Handy–Bessis bounds for the potential −3r² inside a hard wall at r = 1 (five dimensions, ℓ = 0)

A particle in five dimensions has H = ½p² + V(r) inside a hard wall at r = 1, with V = −3r² and ħ = m = 1. Its angular momentum is ℓ = 0. Bound the lowest level of this sector, E₀.

Bounds, including derived ones, are rounded outwards (lower ones down, upper ones up). Widths and widening factors come from the printed numbers.

The reduced radial function u obeys −0.5u″ + Uu = Eu, with U = r⁻² − 3r², and vanishes at the origin like r². The lowest state has no node, so μₜ = ∫rᵗ Gu dr, with G = r², are the moments of a positive measure. For a test function Gh, (H − E)Gh = GR with
  R = −0.5h″ − 2r⁻¹h′ + (−3r² − E)h.
At E = E₀, ∫GRu dr = −σh(1), where σ = 0.5r² |u′| at r = 1. Taking h = rᵗ gives
  −3μₜ₊₂ − Eμₜ − 0.5t(t + 3)μₜ₋₂ + σ = 0
With μ₀ = 1, in terms of E, μ₁, μ₋₁ and μ₂,
  σ = E + 3μ₂
  μ₃ = (E − Eμ₁ − 2μ₋₁ + 3μ₂)/3
  μ₄ = (−5 + E + 3μ₂ − Eμ₂)/3
  μ₅ = (3E − E² − 27μ₁ + E²μ₁ + 2Eμ₋₁ + 9μ₂ − 3Eμ₂)/9

Their Hankel matrix must be positive, also when weighted by r⁻¹ − 1. For instance,
  μ₁μ₃ − μ₂² = (Eμ₁ − Eμ₁² + 3μ₁μ₂ − 2μ₁μ₋₁ − 3μ₂²)/3 ≥ 0
  μ₂μ₄ − μ₃² = (−E² + 2E²μ₁ − 15μ₂ − 3Eμ₂ + 4Eμ₋₁ − E²μ₁² + 6Eμ₁μ₂ − 4Eμ₁μ₋₁ − 3Eμ₂² + 12μ₂μ₋₁ − 4μ₋₁²)/9 ≥ 0
Where that fails, some h has R > 0 and is not negative at a wall, which the integral above forbids at E₀. At E = 7,
  h = r² − 30r + 29.2
  h′ = 2r − 30
  h″ = 2
  R = −3r⁴ + 90r³ − 94.6r² + 210r − 209.4 + 60r⁻¹
R is positive for 0 < r < 1, with minimum 1.2 at r ≈ 0.566. As h > 0 too, the local energy E + R/h exceeds E, and E₀ > 7 (Barta).
At E = 8.6,
  h = r⁴ + 400r³ − 700r² − 60r + 359.3
  h′ = 4r³ + 1200r² − 1400r − 60
  h″ = 12r² + 2400r − 1400
  R = −3r⁶ − 1200r⁵ + 2091.4r⁴ − 3260r³ + 4928.1r² − 3084r + 410.02 + 120r⁻¹
R is positive for 0 < r < 1. Also h > 0, so E₀ > 8.6.
At E = 9.1,
  h = r⁴ − 60r³ + 106.6r² − 12r − 35.598
  h′ = 4r³ − 180r² + 213.2r − 12
  h″ = 12r² − 360r + 213.2
  R = −3r⁶ + 180r⁵ − 328.9r⁴ + 582r³ − 877.266r² + 649.2r − 209.0582 + 24r⁻¹
R is positive for 0 < r < 1, with minimum 0.020 at r ≈ 0.757. Here h(1) = 0.002, and h changes sign just inside the wall. Kept only where h < 0, so that hR < 0, the test function is a trial state of energy below E, so E₀ < 9.1.
The table has the best bounds found as more moments are used, each with an exactly checked h. Diagonalization guides the search for E. The interval's width is relative to the first excitation energy in this sector, E₁ − E₀ ≈ 19.8.

moments up to | matrix size | E₀ | width | seconds
r² | 2 | ≥ −3.1 | — | 0.04
r⁴ | 3 | ≥ 7.6 | — | 0.05
r⁶ | 4 | [8.71, 9.05] | 0.017 | 0.06
r⁸ | 5 | [8.9554, 8.9597] | 2.2×10⁻⁴ | 0.1
r¹⁰ | 6 | [8.956718, 8.95681] | 4.6×10⁻⁶ | 0.1
r¹² | 7 | [8.9567431, 8.9567461] | 1.5×10⁻⁷ | 0.1

With moments up to r⁶: leaving out the matrix weighted by r⁻¹ − 1 widens the interval to [8.4, 9.6], by a factor of 3.5.

E₀ is concave in the coefficient of r² in V, with slope ⟨r²⟩. The same method gives E₀ ≥ 8.570619 at −4 and E₀ ≥ 9.339574 at −2. The chords to E₀ ≤ 8.9567461 at −3 put ⟨r²⟩ in [0.3828, 0.3862], and diagonalization gives 0.3845.

Let E* be the lowest level for ℓ = 1. With test functions r³ h,
  R = −0.5h″ − 3r⁻¹h′ + (−3r² − E)h
  −3μₜ₊₂ − Eμₜ − 0.5t(t + 5)μₜ₋₂ + σ = 0
  σ = E + 3μ₂
  μ₃ = (E − Eμ₁ − 3μ₋₁ + 3μ₂)/3
  μ₄ = (−7 + E + 3μ₂ − Eμ₂)/3
At E = 14,
  h = r² − 2.4r + 1.401
  h′ = 2r − 2.4
  h″ = 2
  R = −3r⁴ + 7.2r³ − 18.203r² + 33.6r − 26.614 + 7.2r⁻¹
R is positive for 0 < r < 1, with minimum 0.021 at r ≈ 0.706. Also h > 0, so E* > 14.
At E = 15.4,
  h = r⁴ − 3.9r³ + 4.55r² − 1.05r − 0.5999
  h′ = 4r³ − 11.7r² + 9.1r − 1.05
  h″ = 12r² − 23.4r + 9.1
  R = −3r⁶ + 11.7r⁵ − 29.05r⁴ + 63.21r³ − 86.2703r² + 62.97r − 22.61154 + 3.15r⁻¹
R is positive for 0 < r < 1, with minimum 6.1×10⁻⁴ at r ≈ 0.816. Here h(1) = 0.0001, and h changes sign just inside the wall, so E* < 15.4.
Moments up to r¹² put E* in [15.2817377, 15.2817385], and E* − E₀ in [6.3249916, 6.3249954].